Ising model on the Shastry–Sutherland lattice, with J₁, J₂, J₃, J₄, J₇ and h

The infinite Shastry–Sutherland lattice has sites (1,−2), (−2,−1), (2,1), (−1,2), repeated with periods (6,0) and (0,6), with metric R² = x² + y². Each site has a spin σ = ±1, and H = Σ J σᵢσⱼ − Σ h σᵢ, counting each pair once, with couplings labelled by symmetry class.

class | R² | example | pairs per site
1 | 8 | (4,−1) to (2,1) | 1/2
2 | 10 | (2,1) to (−1,2) | 2
3 | 20 | (−2,−1) to (2,1) | 1
4 | 32 | (1,−2) to (5,2) | 1/2
7 | 58 | (−5,−2) to (2,1) | 2

Bound the ground-state energy per site, E₀, for (J₁, J₂, J₃, J₄, J₇, h) = (4, 2, 1, 1, −1, 5), (3, 2, −1, 1, −1, 7), (−5, −4, 1, −2, 2, 1) and (6, 1, −2, −1, 1, 6).

With spatial averages M = ⟨σ⟩ and C = ⟨σᵢσⱼ⟩, the energy per site is E = (1/2)J₁C₁ + 2J₂C₂ + J₃C₃ + (1/2)J₄C₄ + 2J₇C₇ − hM. An inequality that holds in every state of a small cluster can be averaged over all the cluster's symmetry images. That makes it a linear constraint on these moments in any configuration, periodic or not. Below, a, b, c, … are the values on a cluster's sites, in order, and brackets give the classes of their pairs. Each step adds a constraint that the last optimum violates, and minimizes E again. The steps were picked from a wider search, with the final certificate known.

For (4, 2, 1, 1, −1, 5), E = −5M + 2C₁ + 4C₂ + C₃ + (1/2)C₄ − 2C₇. Term by term, E ≥ −29/2 at the moments (M, C₁, C₂, C₃, C₄, C₇) = (1, −1, −1, −1, −1, 1).
On the pair a (2,1), b (−1,2) [in class 2], L₁ = ⟨(1−a)(1−b)⟩ = 1 − 2M + C₂ ≥ 0. It was −2 at the last optimum; now linear programming gives E ≥ −19/2 at (0, −1, −1, −1, −1, 1).
On the triangle a (2,1), b (−1,2), c (1,4) [bc in class 1; ab, ac in 2], ⟨(a+b+c)²⟩ = 3 + 2C₁ + 4C₂ ≥ 1, as the sum is odd, so L₂ = 1 + C₁ + 2C₂ ≥ 0. It was −2; now E ≥ −8 at (1/2, −1, 0, −1, −1, 1).
On (−2,−1), (2,1) [in class 3], L₃ = ⟨(1−a)(1−b)⟩ = 1 − 2M + C₃ ≥ 0. It was −1; now E ≥ −7 at (1/2, −1, 0, 0, −1, 1).
On (4,−1), (2,1) [in class 1], L₄ = ⟨(1−a)(1−b)⟩ = 1 − 2M + C₁ ≥ 0. It was −1; now E ≥ −13/2 at (1/3, −1/3, −1/3, −1/3, −1, 1).
On (1,−2), (5,2), (−2,5) [ab in 4; ac, bc in 7], (a+b−c)² ≥ 1 gives L₅ = 1 + C₄ − 2C₇ ≥ 0. It was −2; now E ≥ −11/2 at (1/3, −1/3, −1/3, −1/3, 1, 1).
On (1,−2), (2,1), (−2,5) [ab in 2; bc in 4; ac in 7], (a+b−c)² ≥ 1 gives L₆ = 1 + C₂ − C₄ − C₇ ≥ 0. It was −4/3; now E ≥ −91/18 at (1/3, −1/3, −1/3, −1/3, 1/9, 5/9).
On the square a (1,−2), b (−2,−1), c (2,1), d (−1,2) [ab, ac, bd, cd in 2; ad, bc in 3], ⟨(a+b+c+d−1)²⟩ = 5 − 8M + 8C₂ + 4C₃ ≥ 1, so L₇ = 1 − 2M + 2C₂ + C₃ ≥ 0. It was −2/3; now E ≥ −79/18 at (1/3, −1/3, −1/3, 1/3, 1/9, 5/9).
On a (1,−2), b (2,1), c (5,2), d (−2,5) [ab, bc in 2; ac, bd in 4; ad, cd in 7], ⟨(a+b+c−d−1)²⟩ = 5 − 4M + 4C₂ − 4C₇ ≥ 1, so L₈ = 1 − M + C₂ − C₇ ≥ 0. It was −2/9; now E ≥ −43/10 at (1/5, −3/5, −1/5, −1/5, 1/5, 3/5).
The certificate is E + 43/10 = (7/10)L₂ + (13/10)L₄ + (7/10)L₅ + (1/5)L₆ + L₇ + (2/5)L₈, in which no term is negative. From above, a search of periodic cells suggests σ = −1 only where y ≡ 1, 4, 8, 11 mod 15 (20-site cell). Per cell 8 of 10, 24 of 40, 12 of 20, 4 of 10 and 8 of 40 pairs are antiparallel, which matches the optimum, so E₀ = −43/10.
Relative to the ordering energy (a uniformly random configuration’s energy minus this one’s), 43/10, the gap went 237%, 121%, 86%, 63%, 51%, 28%, 18%, 2.1%, 0, and dropping one constraint reopens it to 28% (L₂), 28% (L₄), 28% (L₅), 4.7% (L₆), 12% (L₇) or 2.1% (L₈). For general couplings the multipliers are (2J₁ + 6J₂ − 2J₃ + J₄ + 2J₇ − 2h)/10 on L₂, (3J₁ − 6J₂ + 2J₃ − J₄ − 2J₇ + 2h)/10 on L₄, (2J₁ − 4J₂ + 8J₃ + J₄ − 8J₇ − 2h)/10 on L₅, (J₁ − 2J₂ + 4J₃ − 2J₄ − 4J₇ − h)/5 on L₆, J₃ on L₇ and (6J₂ + J₄ + 2J₇ + 3h − 3J₁ − 12J₃)/5 on L₈. Varying J₂ alone, the proof holds for 5/3 ≤ J₂ ≤ 5/2.

For (3, 2, −1, 1, −1, 7), E = −7M + (3/2)C₁ + 4C₂ − C₃ + (1/2)C₄ − 2C₇. With L₁ to L₈, E ≥ −6 at (1/3, −1/3, −1/3, 1, −1/3, 1/3).
On (−2,−1), (2,1), (5,2) [bc in 2; ab in 3; ac in 7], (b+c−a)² ≥ 1 gives L₉ = 1 + C₂ − C₃ − C₇ ≥ 0. It was −2/3; now E ≥ −16/3 at (1/3, −1/3, −1/3, 2/3, −1, 0).
On (1,−2), (5,2) [in class 4], L₁₀ = ⟨(1−a)(1−b)⟩ = 1 − 2M + C₄ ≥ 0. It was −2/3, but (1/3, −1/3, −1/3, 1/3, −1/3, 1/3) still reaches −16/3.
On the rhombus a (1,−2), b (4,−1), c (2,1), d (5,2) [bc in 1; ab, ac, bd, cd in 2; ad in 4], ⟨(a+b+c+d−1)²⟩ = 5 − 8M + 2C₁ + 8C₂ + 2C₄ ≥ 1, so L₁₁ = 2 − 4M + C₁ + 4C₂ + C₄ ≥ 0. It was −4/3; now E ≥ −5 at (1/2, 0, 0, 1/2, 0, 1/2).
The certificate is E + 5 = (3/2)L₁ + (5/4)L₄ + (1/4)L₅ + (1/2)L₈ + L₉ + (1/4)L₁₁. Take σ = −1 only at (5,−4), (−2,−1), (2,1), (7,4), with periods (12,0), (0,12) (16-site cell). Per cell 4 of 8, 16 of 32, 4 of 16, 4 of 8 and 8 of 32 pairs are antiparallel, which matches the optimum, so E₀ = −5.
Relative to the ordering energy, 5, the gap went 20%, 6.7%, 6.7%, 0, and dropping one constraint reopens it to 20% (L₁), 40% (L₄), 1.8% (L₈), 10% (L₉) or 6.7% (L₁₁). Dropping just L₅ costs nothing. The simpler choice of σ = −1 only where x + y ≡ 1, 11 mod 12 (8-site cell) has moments (1/2, 0, 0, 1, 0, 0), so the certificate's nonzero terms are L₅ = 1 and L₈ = 1/2, and it lies (1/4)·1 + (1/2)·(1/2) = 1/2 above the lower bound.

For (−5, −4, 1, −2, 2, 1), E = −M − (5/2)C₁ − 8C₂ + C₃ − C₄ + 4C₇. With L₁ to L₁₁, E ≥ −33/2 at (0, 1, 1, −1, 1, −1).
On (1,−2), (2,1), (−1,2) [ab, bc in 2; ac in 3], (a−b+c)² ≥ 1 gives L₁₂ = 1 − 2C₂ + C₃ ≥ 0. It was −2; now E ≥ −31/2 at (1, 1, 1, 1, 1, −1).
On (−5,−2), (2,1) [in class 7], L₁₃ = ⟨(1−a)(1−b)⟩ = 1 − 2M + C₇ ≥ 0. It was −2; now E ≥ −29/2 at (0, 1, 1, 1, 1, −1).
On the sites of L₉, (a−b+c)² ≥ 1 gives L₁₄ = 1 − C₂ − C₃ + C₇ ≥ 0. It was −2; now E ≥ −21/2 at (0, 1, 1/3, −1/3, 1, −1).
On the sites of L₆, (a−b+c)² ≥ 1 gives L₁₅ = 1 − C₂ − C₄ + C₇ ≥ 0. It was −4/3; now E ≥ −55/6 at (0, 1, 1/3, −1/3, −1/3, −1).
On the sites of L₅, (a+b+c)² ≥ 1 gives L₁₆ = 1 + C₄ + 2C₇ ≥ 0. It was −4/3; now E ≥ −35/4 at (1/4, 1, 1/2, 0, 0, −1/2).
On the sites of L₈, ⟨(a−b+c+d−1)²⟩ = 5 − 4M − 4C₂ + 4C₇ ≥ 1, so L₁₇ = 1 − M − C₂ + C₇ ≥ 0. It was −1/4; now E ≥ −17/2 at (0, 1, 1/2, 0, 0, −1/2).
The certificate is E + 17/2 = (9/4)L₁₂ + (5/4)L₁₄ + (5/4)L₁₅ + (1/4)L₁₆ + L₁₇ + (5/2)(1 − C₁). Take σ = −1 only where x − y ≡ 1, 3, 5, 7, 9, 11 mod 24 (16-site cell). Per cell 0 of 8, 8 of 32, 8 of 16, 4 of 8 and 24 of 32 pairs are antiparallel, which matches the optimum, so E₀ = −17/2.
Relative to the ordering energy, 17/2, the gap went 94%, 82%, 71%, 24%, 7.8%, 2.9%, 0, and dropping one constraint reopens it to 43% (L₁₂), 20% (L₁₄), 20% (L₁₅), 3.9% (L₁₆) or 2.9% (L₁₇). As C₂ = 1/2 − (3/8)L₁₂ − (3/8)L₁₄ + (1/8)L₁₅ + (1/8)L₁₆, any configuration within ε of E₀ has 1/2 − (3/10)ε ≤ C₂ ≤ 1/2 + (1/2)ε.

For (6, 1, −2, −1, 1, 6), E = −6M + 3C₁ + 2C₂ − 2C₃ − (1/2)C₄ + 2C₇. With L₁ to L₁₇, E ≥ −41/6 at (1/3, −1/3, −1/3, 1, 1, −1/3).
On a (−1,2), b (1,−2), c (5,2), d (1,4) [da in 1; ab, cd in 3; bc in 4], one of a = b, b = c, c = d, d ≠ a must fail. Their failure rates obey 2(1 − C₃)/2 + (1 − C₄)/2 + (1 + C₁)/2 ≥ 1, or L₁₈ = 2 + C₁ − 2C₃ − C₄ ≥ 0. It was −4/3; now E ≥ −59/10 at (1/5, −3/5, −1/5, 3/5, 1/5, −3/5).
On a (1,−2), b (−1,2), c (1,4), d (8,1) [bc in 1; ab in 3; cd, da in 7], one of a = b, b ≠ c, c ≠ d, d ≠ a must fail. Their failure rates obey (1 − C₃)/2 + (1 + C₁)/2 + 2(1 + C₇)/2 ≥ 1, or L₁₉ = 2 + C₁ − C₃ + 2C₇ ≥ 0. It was −2/5; now E ≥ −23/4 at (1/4, −1/2, −1/4, 1/2, 1/2, −1/2).
On (1,−2), (−1,2), (1,4) [bc in 1; ab in 3; ac in a further class 6, with R² = 36], (b+c−a)² ≥ 1 gives 1 + C₁ − C₃ − C₆ ≥ 0. On a (1,−2), b (2,1), c (8,1), d (1,4) [ab, bd in 2; ad, bc in 6; ac, cd in 7], ⟨(a+b+c+d−1)²⟩ = 5 − 8M + 4C₂ + 4C₇ + 4C₆ ≥ 1, so 1 − 2M + C₂ + C₇ + C₆ ≥ 0. Adding these two cancels C₆ and leaves L₂₀ = 2 − 2M + C₁ + C₂ − C₃ + C₇ ≥ 0. It was −1/4; now E ≥ −11/2 at (1/3, −1/3, −1/3, 1/3, 1, −1/3).
The certificate is E + 11/2 = (1/2)L₂ + L₄ + L₁₃ + (1/2)L₁₈ + L₂₀. Take σ = −1 only where y ≡ 1, 5 mod 9 (12-site cell). Per cell 4 of 6, 16 of 24, 4 of 12, 0 of 6 and 16 of 24 pairs are antiparallel, which matches the optimum, so E₀ = −11/2.
Relative to the ordering energy, 11/2, the gap went 24%, 7.3%, 4.5%, 0, and dropping one constraint reopens it to 18% (L₄) or 4.5% (L₂₀). Dropping just L₂, L₁₃ or L₁₈ costs nothing. For general couplings the multipliers are (J₁ + 4J₂ + 4J₃ − 3J₄ + 4J₇ − h)/6 on L₂, (2J₁ − 4J₂ + 2J₃ − 4J₇ + h)/6 on L₄, (2J₂ + h − J₁ − J₃ − 4J₇)/6 on L₁₁, (2J₂ + 2J₃ + 2J₇ + h − J₁ − 3J₄)/3 on L₁₃, (2J₂ + h − J₁ − J₃ − 3J₄ − 4J₇)/6 on L₁₈ and (J₁ − 2J₂ − 2J₃ + 3J₄ + 4J₇ − h)/3 on L₂₀. Varying h alone, the proof holds for 6 ≤ h ≤ 9. Above 9 the structure is beaten by σ = −1 only where x + y ≡ 1, 11 mod 12 (8-site cell), with moments (1/2, 0, 0, 1, 0, 0).

The searches whose results were kept took 0.5 s.